The occupation of 9a″ in pyrrolidine from energy bounds alone

Pyrrolidine, C₄H₉N, has the SMILES C1CCNC1, whose order numbers its heavy atoms. The conformer taken has these (x, y, z) in Å and their images under x → −x: C1 (0.78, −0.17, −0.94), C3 (−1.16, 0.13, 0.53), N4 (0, −0.37, 1.28), H on C1 (1.20, 0.57, −1.62), H on C1 (1.16, −1.15, −1.24), H on C3 (−2.07, −0.39, 0.85), H on C3 (−1.33, 1.21, 0.66), H on N4 (0, −0.04, 2.24). Ĥ is the Coulomb Hamiltonian of 8 electrons (32 more are frozen) in 8 orbitals: 7a″² 11a′² 8a″² 12a′² of Hartree–Fock (RHF) in cc-pVDZ, and the span of their 4 most occupied MP2 natural virtuals. Its rounded integrals define a finite-basis problem, not the continuum one. Energies are in mEh, with totals counted from E(RHF) = −211.161 Eh. The Fock levels are 7a″ −476 (25% on H), 11a′ −467, 8a″ −455 (49% on H), 12a′ −366 (72% on N4), 9a″ 577, 13a′ 579, 10a″ 676 and 14a′ 884. Percentages are uncertified weights of orbitals on atoms (all H together) and, below, of vectors in excitations i → a of the RHF determinant (only the largest are listed).

ψ is the lowest of 900 ¹A′ states (in Cs), and A is the occupation of 9a″, the number of electrons in that orbital. Operators are projected on these states. Enclose ⟨A⟩ in ψ from the concavity of the lowest energy of Ĥ + λA, using a sharp floor under the second level and these trial states, found anew at each λ in fixed orbitals: configuration interaction truncated by excitation rank. Bounds are rounded outwards. Widths are taken from the printed bounds; other table entries, intermediate steps and diagnostics use unrounded values.

As exceptions, the worked example's bounds on ⟨A⟩, its δ, each λ* and ratios quoted in the text come from the printed numbers. The Ritz bound U is rounded up, and Temple's L down.

The RHF value is 0. A's spectrum lies between A₋ = 0 and A₊ = 2. With ψ as a trial state, the lowest ¹A′ level of Ĥ + λA obeys E₀(λ) ≤ E₀(0) + λ⟨A⟩. So ⟨A⟩ is enclosed by a Ritz bound U ≥ E₀(0) and Temple's L = E − σ²/(β − E) ≤ E₀(±λ), where E and σ are a trial state's mean energy and spread. β is the second level (at λ = 0, 94% 12a′ → 13a′) rounded down, and is proved by an untimed Cholesky factorization after lifting the lowest state. λ is in mEh.

CISDT (289 functions) has U = −22.598. At λ = 500, L = −19.8510 − 21.894²/(645 + 19.8510) ≈ −20.572, so ⟨A⟩ ≥ (−20.572 + 22.598)/500 ≈ 0.004. At λ = −200, L = −25.0159 − 26.396²/(477 + 25.0159) ≈ −26.404, so ⟨A⟩ ≤ (−22.598 + 26.404)/200 ≈ 0.020.
λ | E | σ | β | L | ⟨A⟩
−1000 | −590.228 | 117 | −529 | −813.066 | ≤ 0.791
−500 | −35.473 | 37.2 | 175 | −42.035 | ≤ 0.039
−200 | −25.016 | 26.4 | 477 | −26.404 | ≤ 0.020
−100 | −23.628 | 25.1 | 576 | −24.679 | ≤ 0.021
−50 | −23.078 | 24.6 | 625 | −24.012 | ≤ 0.029
0 | −22.598 | 24.2 | 638 | −23.484 | –
100 | −21.802 | 23.5 | 641 | −22.635 | ≥ −0.001
200 | −21.167 | 23.0 | 642 | −21.962 | ≥ 0.003
500 | −19.851 | 21.9 | 645 | −20.572 | ≥ 0.004
1000 | −18.627 | 21.0 | 648 | −19.287 | ≥ 0.003
2000 | −17.474 | 20.2 | 651 | −18.084 | ≥ 0.002

Summed over excited states, the uncertified curvature −E₀″(0) is χ = 2×0.0499²/1399 (35% 7a″ 11a′ → 9a″ 13a′) + 2×0.0514²/1449 (18% 11a′² → 9a″²) + 2×0.0692²/1453 (34% 11a′² → 9a″²) + 2×0.0509²/1608 (51% 7a″² → 9a″²) + … ≈ 2.36×10⁻⁵. If the uncertainty δ = U − L(0) = 0.886 and χ stayed constant, ±λ would give a width of 2δ/λ + χλ, which is least, 0.013, at λ* = √(1.772/(2.36×10⁻⁵)) ≈ 270. Of the actual 0.016, rounding aside, about 47% comes from the errors of L, 45% from curvature and the rest from the error of U. Upper bounds E cannot replace L: doing so at λ = ±10 would claim [0.008863, 0.009093], and miss the true 0.009149.

For each trial space, trying round λ in a range set by λ*, the excitation gap and A's spread, and with the width in units of 0.00915, the distance from RHF's 0 to the uncertified true 0.00915:
trial | dimension | ms each | δ | λ* | best λ tried | lower | upper | width
RHF | 1 | <0.1 | 59 | 2200 | 5000, −200 | A₋ | 0.40 | 44
CISD | 81 | 0.7 | 1.2 | 320 | 500, −200 | 0.003 | 0.022 | 2.1
CISDT | 289 | 5 | 0.89 | 270 | 500, −200 | 0.004 | 0.020 | 1.7
CISDTQ | 611 | 28 | 0.0056 | 22 | ±20 | 0.0086 | 0.0097 | 0.12
CISDTQ5 | 819 | 72 | 0.0025 | 15 | ±20 | 0.00879 | 0.00952 | 0.080

From CISDT to CISDTQ5, δ shrinks 360-fold and the width 22-fold. The largest changes of occupation from RHF are 11a′ −0.013, 12a′ −0.007, 9a″ +0.009, 13a′ +0.007 and 14a′ +0.007 (uncertified).